From density inequalities to an energy bound: Xe⁷⁺

Xe⁷⁺ (silver-like xenon) has 47 electrons and a fixed nucleus, with H = Σᵢ(−½∇ᵢ² − 54/rᵢ) + W (continuum, nonrelativistic, atomic units), where W sums 1/rᵢⱼ over 1081 pairs. A state with density ρ has kinetic energy T ≥ K∫ρ^(5/3) with K = 2.235 (Lieb–Thirring, with Frank, Hundertmark, Jex and Nam's constant), and ⟨W⟩ ≥ D(ρ) − C∫ρ^(4/3) with C = 1.68 (Lieb–Oxford), where D is the Hartree energy. Use them to bound Xe⁷⁺'s lowest energy E.

Bounds are rounded outwards (lower ones down, upper ones up). Gaps and percentages come from the printed numbers.

The Hartree–Fock determinant [Kr] 4d¹⁰ 5s ²S gives E ≤ −7220. It has T = 7221 against K∫ρ^(5/3) = 5330, and a repulsion 177 below its Hartree energy against the allowance C∫ρ^(4/3) = 382 (ρ spherically averaged). So Lieb–Thirring gives away 1891, or 26% of T, and Lieb–Oxford 205.

Without W, Lieb–Thirring gives E ≥ −1.471 × 54² × 47^(1/3) ≥ −15480, where the exact shells give −54²(2/2 + 8/8 + 18/18 + 19/32) ≥ −10480. To keep W, use D(ρ) ≥ ∫Vρ − D(σ), which drops D(ρ − σ) ≥ 0. Here σ is a sum of Gaussians of charges q and radii a, with the potential V = Σq erf(r/a)/r. Then E ≥ 47μ − D(σ) + ∫min[Kρ^(5/3) − Cρ^(4/3) − (54/r − V + μ)ρ], minimized over ρ at each point. With (q, a) = (0.97, 0.01), (5.8, 0.048), (16.9, 0.16), (23, 0.46) and μ = −6.3, E ≥ −11381. That is still 901 below the bare shells.

Instead, apply Lieb–Thirring only to a share ε of T, just to tame the concave term, and keep the rest exact. As f(ρ) = εKρ^(5/3) − Cρ^(4/3) ≥ −C²ρ/(4εK), that costs about εT + 47C²/(4εK) = 7221ε + 14.8/ε, which suggests ε ≈ 0.045. The full bound is best at ε = 0.044, which leaves 47 electrons in h = −0.478∇² − 54/r + V − C²/(0.176K), a shift of about 7.18. Then (q, a) = (1.3, 0.016), (5.9, 0.068), (17.6, 0.21), (21.9, 0.69) gives D(σ) ≤ 2749.26 (the unrounded sum of self-energies near 42.1, 204, 588, 277 and cross terms near 124, 123, 46.5, 531, 210, 603) and, per electron, the lower bounds 1s² −1257.17, 2s² −196.72, 2p⁶ −185.07, 3s² −47.43, 3p⁶ −42.62, 3d¹⁰ −33.74, 4s² −16.50, 4p⁶ −14.84, 4d¹⁰ −12.02, 5s −10.49, so E ≥ −4958.91 − 2749.26 ≥ −7709.

A better line under f is a tangent to its convex envelope g, taken at the local value of σ: f(ρ) ≥ g(σ) + g′(σ)(ρ − σ). For ε = 0.063, g = f above ρ = (C/(2εK))³ = 212, where the determinant has about 11 electrons. Now h = −0.4685∇² − 54/r + V + g′(σ), with (q, a) = (0.16, 0.0083), (1.2, 0.019), (5.9, 0.07), (17.7, 0.21), (21.8, 0.68). The tables give its terms at a few radii (adding V's parts as rounded), and then its filled levels beside the unscreened ones.

r | σ | V | g′(σ)
0.03 | 5520 | 5 + 39 + 90 + 94 + 36 = 264 | 33.7
0.1 | 687 | 2 + 12 + 56 + 88 + 36 = 194 | −1.49
0.3 | 54.8 | 0.5 + 4.0 + 19.7 + 56.4 + 34.0 = 114.6 | −5.01
1 | 1.43 | 0.2 + 1.2 + 5.9 + 17.7 + 21.0 = 46.0 | −5.01
3 | under 0.001 | 0.05 + 0.40 + 1.97 + 5.90 + 7.27 = 15.59 | −5.01

subshell | electrons | −54²/(1.874n²) | determinant's orbital energy | level ≥
1s | 2 | −1556 | −1228 | −1199.31
2s | 2 | −389 | −193 | −190.15
2p | 6 | −389 | −181 | −180.30
3s | 2 | −173 | −43.6 | −44.60
3p | 6 | −173 | −38.6 | −40.28
3d | 10 | −173 | −29.5 | −32.10
4s | 2 | −97.3 | −11.2 | −14.17
4p | 6 | −97.3 | −9.33 | −12.61
4d | 10 | −97.3 | −6.09 | −9.91
5s | 1 | −62.2 | −3.71 | −8.30

With D(σ) ≤ 2774.01 (the unrounded sum of self-energies near 1.23, 30.2, 198, 595, 279 and cross terms near 10.4, 15.1, 15.2, 5.79, 110, 114, 43.4, 532, 212, 612) and ∫[σg′(σ) − g(σ)] ≤ 122.20, E ≥ −4724.00 − 2774.01 − 122.20 ≥ −7621. Other shares, with σ refitted, give:

ε | constant shift: E ≥ | tangent: E ≥ | gain
0.02 | −7933 | −7926 | 7
0.03 | −7759 | −7735 | 24
0.1 | −7978 | −7656 | 322
0.3 | −10116 | −8079 | 2037

Evaluating each step in the determinant splits the gap (uncertified):

step | constant, ε = 0.044 | tangent, ε = 0.063
Lieb–Oxford | 205 | 205
Lieb–Thirring on εT | 83 | 119
replacing f by a line | 190 | 68
D(ρ − σ) | 1 | 1
the rest (orbital relaxation, mesh and rounding) | 10 | 8

The pointwise, constant and tangent bounds miss the determinant by 58%, 6.8% and 5.6% of its energy. In the last, Lieb–Oxford causes 51% of the gap. The bound −7621 closes 88% of the bare shells' gap. Onsager's smearing, which needs no share of T, gives the best bound, E ≥ −7388. The pointwise, constant and tangent bounds took 0.9, 1 and 7 seconds, but the constant one started from the σ of Onsager's bound, which took 5.